Bounds on the magnetization curve of the spin-1/2 Heisenberg antiferromagnet on the bond-decorated CdSO₄ net, J = (2/3, 1)

Spins 1/2 sit on the infinite CdSO₄ net with an extra site on every bond. Its 3D cell has six sites (A1, A2, B1, B2, C1, C2), and B1(−1,0,0) is B1 shifted by (−1,0,0) cells. Each cell's eight bonds form two symmetry classes:
class 1, J₁ = 2/3: A1–B1, A1–B1(−1,0,0), A2–B2, A2–B2(0,1,0) (making chains)
class 2, J₂ = 1: A1–C1, A1–C2, A2–C1, A2–C2(0,0,−1) (making chains)
H = Σ J Sᵢ·Sⱼ − h Σ Sᶻᵢ counts each bond once, with ħ = 1. Bound the ground-state energy per site e at every h ≥ 0, and the field h* at which all spins become polarized.

Decimal bounds and ranges are rounded outwards (lower ends down, upper ends up). Gaps and the trial energy's size come from the rounded bounds.

Let c₁, c₂ be the mean of ⟨S·S⟩ over each class, and m that of ⟨Sᶻ⟩, which by site letter is m = (1/3)m(A) + (1/3)m(B) + (1/3)m(C). Then e = (4/9)c₁ + (2/3)c₂ − hm. A piece with total spin T has Tᶻ ≤ T, so any rising line under its levels, plotted against T, is an operator inequality in Tᶻ. Averaged over the piece's symmetry copies, it holds for these means in any state. S₁, S₂, … are a piece's spins as listed, and a sum of spins shares its letter with its quantum number.

The bond A1–B1 has levels −3/4, 1/4 at T = 0, 1, so c₁ ≥ max[−3/4, m(A) + m(B) − 3/4].
The bond A1–C1 likewise gives c₂ ≥ max[−3/4, m(A) + m(C) − 3/4].
(a) On the three-arm star {A1, B1, C1, C2}, K = S₂+S₃+S₄ and T = S₁+K give S₁·K = (1/2)T(T+1) − (1/2)K(K+1) − 3/8. Its lowest level for each T is −3/4, −5/4, 3/4 at T = 0, 1, 2, and Tᶻ averages to m(A) + m(B) + 2m(C). So
  c₁ + 2c₂ ≥ max[−5/4, 2m(A) + 2m(B) + 4m(C) − 13/4].
(b) On the two-arm star {A1, B1, B1(−1,0,0)}, K = S₂+S₃ and T = S₁+K give S₁·K = (1/2)T(T+1) − (1/2)K(K+1) − 3/8. Its lowest level for each T is −1, 1/2 at T = 1/2, 3/2, and Tᶻ averages to m(A) + 2m(B). So
  2c₁ ≥ max[−1, (3/2)m(A) + 3m(B) − 7/4].
(c) The two-arm star {A1, C1, C2} has the levels of (b), and Tᶻ averages to m(A) + 2m(C). So
  2c₂ ≥ max[−1, (3/2)m(A) + 3m(C) − 7/4].

Minimizing e under these, with c₁ ≤ 1/4, c₂ ≤ 1/4, |m(A)| ≤ 1/2, |m(B)| ≤ 1/2 and |m(C)| ≤ 1/2, gives a broken line:
h | optimal c₁, c₂ | optimal m(A), m(B), m(C) | e ≥
0 to 1 | −1/2, −3/8 | −1/6, 1/3, 5/12 | −17/36 − (7/36)h
1 to 2 | −1/4, −1/2 | −1/6, 1/2, 1/3 | −4/9 − (2/9)h
2 to 8/3 | −1/8, −1/2 | 0, 1/2, 1/4 | −7/18 − (1/4)h
above 8/3 | 1/4, 1/4 | 1/2, 1/2, 1/2 | 5/18 − (1/2)h
As e is concave in h, and its slope is at least −1/2, only the corners need proof, each by a positive combination of the inequalities:
  h = 0: e = (1/3)(c₁ + 2c₂) + (1/9)c₁ ≥ −5/12 − 1/18 = −17/36
  h = 1: e = (2/9)(c₁ + 2c₂) + (1/18)(4c₁ − 3m(A) − 6m(B)) + (1/18)(4c₂ − 3m(A) − 6m(C)) ≥ −5/18 − 7/36 − 7/36 = −2/3
  h = 2: e = (1/9)(4c₁ − 3m(A) − 6m(B)) + (2/9)c₂ + (1/9)(4c₂ − 3m(A) − 6m(C)) ≥ −7/18 − 1/9 − 7/18 = −8/9
  h = 8/3: e = (2/9)(−m(B)) + (2/9)(c₂ − m(A) − m(C)) + (1/9)(4c₁ − 3m(A) − 6m(B)) + (1/9)(4c₂ − 3m(A) − 6m(C)) ≥ −1/9 − 1/6 − 7/18 − 7/18 = −19/18

Trial states give upper bounds. In the cone state the spins have azimuth 0° at A1, 0° at A2, 180° at B1, 180° at B2, 180° at C1, 180° at C2 in every cell, and one polar angle θ. So e ≤ −(5/18) sin²θ + (5/18) cos²θ − (1/2)h cos θ, which is least at cos θ = (9/20)h, up to 1.
State 1 has A1 and A2 down and the rest up: c₁ = −1/4, c₂ = −1/4 and m = 1/6, so e ≤ −5/18 − (1/6)h.
State 2 has all spins up: c₁ = 1/4, c₂ = 1/4 and m = 1/2, so e ≤ 5/18 − (1/2)h.

The pieces are added one at a time below. Gaps are relative to 0.277, the size of the trial energy at h = 0. The last column is what the inequalities allow once e is at most the trial energy, before that is rounded.
h | e ≥ from bonds | with (a) | with (b) | with (c) | e ≤ | gap | m over its saturated value
0 | −0.834 | −0.500 | −0.473 | −0.473 | −0.277 (state 1) | 71% | ≤ 0.59
0.5 | −0.917 | −0.584 | −0.577 | −0.570 | −0.361 (state 1) | 75% | ≤ 0.65
1 | −1.000 | −0.695 | −0.681 | −0.667 | −0.444 (state 1) | 81% | ≤ 0.74
1.5 | −1.084 | −0.820 | −0.794 | −0.778 | −0.530 (cone) | 90% | 0.07 to 0.90
2 | −1.167 | −0.945 | −0.913 | −0.889 | −0.727 (cone) | 58% | 0.25 to 0.99
2.5 | −1.250 | −1.070 | −1.032 | −1.014 | −0.972 (state 2) | 15% | 0.40 to 1.00

Above h = 8/3 the lower bound equals the polarized state's energy, so h* ≤ 8/3. The cone is lower than that state up to h = 20/9. Small tilts εu, with u = 3, 3, −1, −1, −2, −2 on A1, A2, B1, B2, C1, C2, do better. As Σ(uᵢ − uⱼ)² is 64 and 100 by class, they change a cell's energy by ε²/2 times hΣSᵢuᵢ² − ΣJSᵢSⱼ(uᵢ − uⱼ)² = 14h − 107/3, which is negative for h < 107/42. So 2.547 ≤ h* ≤ 2.667.